Building Bazley's bound for ¹Σ⁺, ³Σ⁺ and ³Π in Li₃H⁸⁺ (line with spacings R, 2R/3 and R, R = 1 bohr)

Two electrons move in the continuum around fixed nuclei: Li(1), Li(2), H and Li(3) lie on a line in that order, with spacings R, 2R/3 and R, where R = 1. In atomic units Ĥ = h₁ + h₂ + 1/r₁₂, with h = −∇²/2 − 3/r_Li(1) − 3/r_Li(2) − 1/r_H − 3/r_Li(3). Energies omit the nuclear repulsion, 3/0.6667 + 3/1 + 9/1 + 3/1.6667 + 9/1.6667 + 9/2.6667 ≈ 27.075. The point group is C∞v, of whose rotations about the z axis only multiples of 45° are used to sort the states. In each of the sectors ¹Σ⁺ (totally symmetric), ³Σ⁺ and ³Π (transforming like x), the levels are E₀ ≤ E₁ ≤ …, with each multiplet counted once. Which configurations carry the lower bound on E₀?

Bounds are rounded outwards (lower ones down, upper ones up). Gaps and percentages come from the printed numbers.

The states of h below −2.44 are counted by the eigenvalues above 1 of its Birman–Schwinger kernel. Expanding that in 2024 Sturmians, with a bound on the rest, shows that eigenvalue number 27 is at most 0.973, so there are only 26: 10×σ + 5×π + 2×δ + φ. Gaussian orbitals |i⟩ approximate those, and 2×π + 3×σ more, marked °, allow for correlation. Bounds on their residuals prove h ≥ Σ eᵢ|i⟩⟨i| − 2.44(1 − P), where P projects on all 33. These are the main ones used below, with their radius about the centre of charge, their mean inverse distance from each kind of centre (which shows where they sit) and their e:

orbital | √⟨r²⟩ | ⟨1/r_Li(1)⟩ | ⟨1/r_Li(2)⟩ | ⟨1/r_H⟩ | ⟨1/r_Li(3)⟩ | e
1σ | 0.718 | 1.30 | 2.82 | 1.38 | 0.59 | −10.932
2σ | 1.25 | 1.99 | 1.09 | 1.10 | 1.15 | −8.907
3σ | 1.37 | 1.17 | 1.03 | 0.99 | 2.18 | −8.391
1π | 1.16 | 0.82 | 1.13 | 0.95 | 0.58 | −5.785
4σ | 1.2 | 0.80 | 1.32 | 1.56 | 1.24 | −5.708
5σ | 1.5 | 0.83 | 0.92 | 0.86 | 0.51 | −4.644
2π | 1.6 | 0.70 | 0.73 | 0.80 | 0.77 | −4.579
6σ | 2.1 | 0.86 | 0.62 | 0.54 | 0.51 | −3.871
3π | 1.9 | 0.66 | 0.72 | 0.68 | 0.63 | −3.592
4π | 2.2 | 0.53 | 0.58 | 0.55 | 0.50 | −3.157
6π° | 1.7 | 0.65 | 1.28 | 1.06 | 0.65 | −1.861
13σ° | 1.8 | 0.73 | 2.37 | 1.31 | 0.94 | −1.092

Without repulsion a configuration has its bare energy, the sum of its e. A state with an electron outside P is only known to lie above −10.932 − 2.44 = −13.372, a ceiling on every bound from these orbitals. Bazley's projection restores part of the repulsion: by Cauchy–Schwarz, 1/r₁₂ is at least the operator that is (Q r₁₂ Q)⁻¹ on a set Q of configurations and 0 elsewhere, so that replacement lowers every level. A bound is set either by an eigenvalue of the matrix inside Q or by something left outside. Q starts from the lowest configuration. Each later step adds the lowest one outside if that holds the bound down, and otherwise the one that gains most at that step. The first few give a certificate: with their bare energies D on a diagonal and a rounded matrix M ≥ Q r₁₂ Q, completing squares in D + M⁻¹ − x leaves as many negative ones as there are eigenvalues below x. That is done with the exact M⁻¹ and shown rounded, without terms under 0.0005, and rounding M and x can leave it a little below the table's row for the same configurations. The conclusions use each table's last row, and not these short certificates.

¹Σ⁺ has 13·14/2 (σ⊗σ) + 7·8/2 (π⊗π) + 2·3/2 (δ⊗δ) + 1·2/2 (φ⊗φ) = 123 configurations. From above, 256 correlated Gaussians give −20.2544, which leaves 1.6096 to recover from bare (1σ)².

added to Q | its bare energy | bound set by | E₀ ≥ | recovered
(1σ)² | −10.932 − 10.932 = −21.864 | Q's matrix | −20.573 | 80.2%
1σ 3σ | −10.932 − 8.391 = −19.323 | Q's matrix | −20.543 | 82.1%
1σ 4σ | −10.932 − 5.708 = −16.640 | Q's matrix | −20.504 | 84.5%
(2σ)² | −8.907 − 8.907 = −17.814 | Q's matrix | −20.493 | 85.2%
2σ 3σ | −8.907 − 8.391 = −17.298 | Q's matrix | −20.482 | 85.9%
1σ 5σ | −10.932 − 4.644 = −15.576 | Q's matrix | −20.472 | 86.5%
1σ 13σ° | −10.932 − 1.092 = −12.024 | Q's matrix | −20.465 | 86.9%
all 123 |  | Q's matrix | −20.361 | 93.4%

For the first three, with x = −20.508:

rows of M | rows of M⁻¹, to four decimals | diagonal of D + M⁻¹ − x
0.776  −0.201  −0.162 | 1.3906  0.2196  0.2160 | 0.0346
−0.201  1.506  −0.237 | 0.2196  0.7186  0.1603 | 1.9036
−0.162  −0.237  1.284 | 0.2160  0.1603  0.8357 | 4.7037

The quadratic form is about 4.704(v₃ + 0.046v₁ + 0.034v₂)² + 1.898(v₂ + 0.112v₁)² + 0.0010v₁². Outside Q nothing is below 1σ 2σ at −19.839, so E₀ ≥ −20.508, against the table's −20.504.

³Σ⁺ has 13·12/2 (σ⊗σ) + 7·6/2 (π⊗π) + 2·1/2 (δ⊗δ) = 100 configurations. From above, 256 correlated Gaussians give −19.0565, which leaves 0.7825 to recover from bare 1σ 2σ.

added to Q | its bare energy | bound set by | E₀ ≥ | recovered
1σ 2σ | −10.932 − 8.907 = −19.839 | 1σ 3σ | −19.323 | 65.9%
1σ 3σ | −10.932 − 8.391 = −19.323 | Q's matrix | −19.133 | 90.2%
2σ 3σ | −8.907 − 8.391 = −17.298 | Q's matrix | −19.113 | 92.8%
3σ 4σ | −8.391 − 5.708 = −14.099 | Q's matrix | −19.104 | 93.9%
1σ 4σ | −10.932 − 5.708 = −16.640 | Q's matrix | −19.099 | 94.6%
2σ 4σ | −8.907 − 5.708 = −14.615 | Q's matrix | −19.094 | 95.2%
1σ 6σ | −10.932 − 3.871 = −14.803 | Q's matrix | −19.092 | 95.5%
all 100 |  | Q's matrix | −19.077 | 97.4%

For the first three, with x = −19.114:

rows of M | rows of M⁻¹, to four decimals | diagonal of D + M⁻¹ − x
1.396  −0.266  −0.324 | 0.7602  0.1138  0.0957 | 0.0352
−0.266  1.584  0.229 | 0.1138  0.6576  −0.0494 | 0.4486
−0.324  0.229  2.302 | 0.0957  −0.0494  0.4528 | 2.2688

The quadratic form is about 2.269(v₃ + 0.042v₁ − 0.022v₂)² + 0.447(v₂ + 0.259v₁)² + 0.0012v₁². Outside Q nothing is below 1σ 4σ at −16.640, so E₀ ≥ −19.114, against the table's −19.113.

³Π has 13·7 (σ⊗π) + 7·2 (π⊗δ) + 2·1 (δ⊗φ) = 107 configurations. From above, 256 correlated Gaussians give −15.8188, which leaves 0.8982 to recover from bare 1σ 1π.

added to Q | its bare energy | bound set by | E₀ ≥ | recovered
1σ 1π | −10.932 − 5.785 = −16.717 | Q's matrix | −15.926 | 88.1%
1σ 3π | −10.932 − 3.592 = −14.524 | Q's matrix | −15.913 | 89.5%
1σ 4π | −10.932 − 3.157 = −14.089 | Q's matrix | −15.906 | 90.3%
1σ 6π° | −10.932 − 1.861 = −12.793 | Q's matrix | −15.898 | 91.2%
1π 5σ | −5.785 − 4.644 = −10.429 | Q's matrix | −15.892 | 91.9%
2σ 2π | −8.907 − 4.579 = −13.486 | Q's matrix | −15.885 | 92.6%
1π 4σ | −5.785 − 5.708 = −11.493 | Q's matrix | −15.882 | 93.0%
all 107 |  | Q's matrix | −15.846 | 97.0%

For the first three, with x = −15.907:

rows of M | rows of M⁻¹, to four decimals | diagonal of D + M⁻¹ − x
1.265  −0.234  −0.176 | 0.8175  0.0985  0.0634 | 0.0075
−0.234  1.896  0.073 | 0.0985  0.5400  −0.0102 | 1.9230
−0.176  0.073  2.157 | 0.0634  −0.0102  0.4691 | 2.2871

The quadratic form is about 2.287(v₃ + 0.028v₁ − 0.004v₂)² + 1.923(v₂ + 0.051v₁)² + 0.0007v₁². Outside Q nothing is below 1σ 2π at −15.511, so E₀ ≥ −15.907, against the table's −15.906.

Taking out of the full Q every configuration with an orbital of one symmetry lowers the bounds by:

orbitals | ¹Σ⁺ | ³Σ⁺ | ³Π
σ | 1.503 (to bare (1σ)²) | 0.762 (to bare 1σ 2σ) | 0.871 (to bare 1σ 1π)
π | 0.033 | 0.004 | 0.871 (to bare 1σ 1π)
δ | under 0.001 | under 0.001 | 0.004
φ | under 0.001 | unused | under 0.001

The full bounds took 34 s. In the vector that attains each (uncertified), the slack comes from the projected repulsion and from replacing h by e. Those two parts reach from the unrounded bound up to that vector's own true energy, and so need not add up to the gap to the Gaussians' upper bound. That gap is also given relative to the ionization energy (the ion's ground energy, from a separate trial function, less this level's upper bound: −10.927 + 20.254 = 9.327 for ¹Σ⁺, −10.927 + 19.056 = 8.129 for ³Σ⁺, −10.927 + 15.818 = 4.891 for ³Π).

sector | leading weights | true − projected repulsion | ⟨h₁ + h₂⟩ − bare | gap
¹Σ⁺ | (1σ)² 0.971, 1σ 3σ 0.018, (2σ)² 0.0029 | 1.5148 − 1.4039 = 0.1109 | 0.0116 | 0.1066 (1.1%)
³Σ⁺ | 1σ 2σ 0.913, 1σ 3σ 0.081, 2σ 3σ 0.0033 | 0.7160 − 0.7047 = 0.0113 | 0.0105 | 0.0205 (0.25%)
³Π | 1σ 1π 0.987, 1σ 3π 0.0039, 1σ 2π 0.0039 | 0.8625 − 0.8408 = 0.0217 | 0.0083 | 0.0272 (0.56%)